Three quarks of masses 3, 5 and 5 with a Coulomb strength of 0.6

In the 3D continuum (ħ = 1), with no exchange symmetry imposed, H = p₁²/6 + p₂²/10 + p₃²/10 + Σ (rᵢⱼ − 0.6/rᵢⱼ). Bound the lowest energy E at zero total momentum.

Final and intermediate bounds are rounded outwards (lower ones down, upper ones up), with their coefficients rounded in the safe direction. Gaps come from the printed numbers.

1. Sharing the kinetic energy. Each of these momenta is conjugate to its pair's separation, and is squared using p₁ + p₂ + p₃ = 0:
k₁₂ = 0.6p₁ − 0.4p₂, k₁₂² = 0.6p₁² + 0.4p₂² − 0.24p₃²
k₁₃ = 0.6p₁ − 0.4p₃, k₁₃² = 0.6p₁² − 0.24p₂² + 0.4p₃²
k₂₃ = p₂/2 − p₃/2, k₂₃² = −p₁²/4 + p₂²/2 + p₃²/2
The kinetic energy is at least 65k₁₂²/384 + 65k₁₃²/384 + 7k₂₃²/48, term by term:
p₁²: 0.6·(65/384) + 0.6·(65/384) − (1/4)(7/48) = 1/6
p₂²: 0.4·(65/384) − 0.24·(65/384) + (1/2)(7/48) = 0.1
p₃²: −0.24·(65/384) + 0.4·(65/384) + (1/2)(7/48) = 0.1

2. The pairs. H is at least the sum of three pair Hamiltonians, each its ak² plus its potential. If φu > 0 and Q = r(h − ε)(φu)/φ ≥ 0, then h ≥ ε, by Barta's inequality. The polynomial u is the series solution of Q = 0, cut off and rounded down.
As 65/384 ≥ 1/5.91, pairs 12 and 13 are each at least h/5.91, with h = −∇² − 3.546/r + 5.91r.
ε = 0.65, φ = exp(−3.8r): Q = −ru″ − (2 − 7.6r)u′ + (4.054 − 15.09r + 5.91r²)u.
Then u = 1 + 2.027r + 1.422r² gives Q ≥ 0.000658r + 2.7017r² − 9.4785r³ + 8.4040r⁴ ≥ 0, as 9.4785² ≤ 4·2.7017·8.4040.
As 7/48 ≥ 1/6.86, pair 23 is at least h/6.86, with h = −∇² − 4.116/r + 6.86r.
ε = −0.31, φ = exp(−4.1r): Q = −ru″ − (2 − 8.2r)u′ + (4.084 − 16.5r + 6.86r²)u.
Then u = 1 + 2.04r + 1.42r² gives Q ≥ 0.004 + 0.03936r + 2.287r² − 9.436r³ + 9.741r⁴ ≥ 0, as 9.436² ≤ 4·2.287·9.741.
So E ≥ 0.65/5.91 + 0.65/5.91 − 0.31/6.86 ≥ 0.174.

3. A Gaussian. Take ψ = exp(−(2r₁₂² + 2r₁₃² + 3r₂₃²)/2), and read its coefficients as conductances, with Laplacian
L = [4, −2, −2; −2, 5, −3; −2, −3, 5].
With node 3 grounded, its inverse is [5, 2; 2, 4]/16.
The resistances Rᵢⱼ are 5 (12), 5 (13) and 4 (23), over 16. Each component of rᵢⱼ has the variance Rᵢⱼ/2, so ⟨r⟩ = 2√(R/π) and ⟨1/r⟩ = 2/√(πR), while ⟨pᵢ²⟩ = 3Lᵢᵢ/2. The kinetic energy is (3/4)(4/3 + 5/5 + 5/5) = 5/2, Σ⟨1/r⟩ = 2√(16/π)·(1/√5 + 1/√5 + 1/√4) ≥ 6.2937, and Σ⟨r⟩ = 2(√5 + √5 + √4)/√(16π) ≤ 1.8258.

4. The upper bound. Stretching that state by t gives ⟨H⟩ ≤ 5/(2t²) + 1.8258t − 3.7762/t. At t = 0.93, E ≤ 0.529.

Result: 0.174 ≤ E ≤ 0.529. The gap is 12.3% of the trial state's kinetic energy, (5/2)/0.93² ≈ 2.89. Exact pair levels, which guided each ε, would give 0.255, and a basis of Gaussians gives 0.339 (both uncertified).

Second case. With no exchange symmetry imposed, H = p₁²/6 + p₂²/10 + p₃²/10 + Σ (rᵢⱼ − 1/rᵢⱼ).

1. Sharing the kinetic energy. As in the last case.

2. The pairs.
As 65/384 ≥ 1/5.91, pairs 12 and 13 are each at least h/5.91, with h = −∇² − 5.91/r + 5.91r.
ε = −6.07, φ = exp(−4.6r): Q = −ru″ − (2 − 9.2r)u′ + (3.29 − 15.09r + 5.91r²)u.
Then u = 1 + 1.645r + 0.9093r² gives Q ≥ 0.00025r + 0.80966r² − 3.9994r³ + 5.3739r⁴ ≥ 0, as 3.9994² ≤ 4·0.80966·5.3739.
As 7/48 ≥ 1/6.86, pair 23 is at least h/6.86, with h = −∇² − 6.86/r + 6.86r.
ε = −9.19, φ = exp(−4.5r): Q = −ru″ − (2 − 9r)u′ + (2.14 − 11.06r + 6.86r²)u.
Then u = 1 + 1.07r gives Q ≥ 0.8598r − 4.975r² + 7.340r³ ≥ 0, as 4.975² ≤ 4·0.8598·7.340.
So E ≥ −6.07/5.91 − 6.07/5.91 − 9.19/6.86 ≥ −3.394.

3. A Gaussian. As in the last case.

4. The upper bound. Stretching that state by t gives ⟨H⟩ ≤ 5/(2t²) + 1.8258t − 6.2937/t. At t = 0.7, E ≤ −2.610.

Result: −3.394 ≤ E ≤ −2.610. The gap is 15.4% of the trial state's kinetic energy, (5/2)/0.7² ≈ 5.10. Exact pair levels would give −3.327, and a basis of Gaussians gives −3.102 (both uncertified).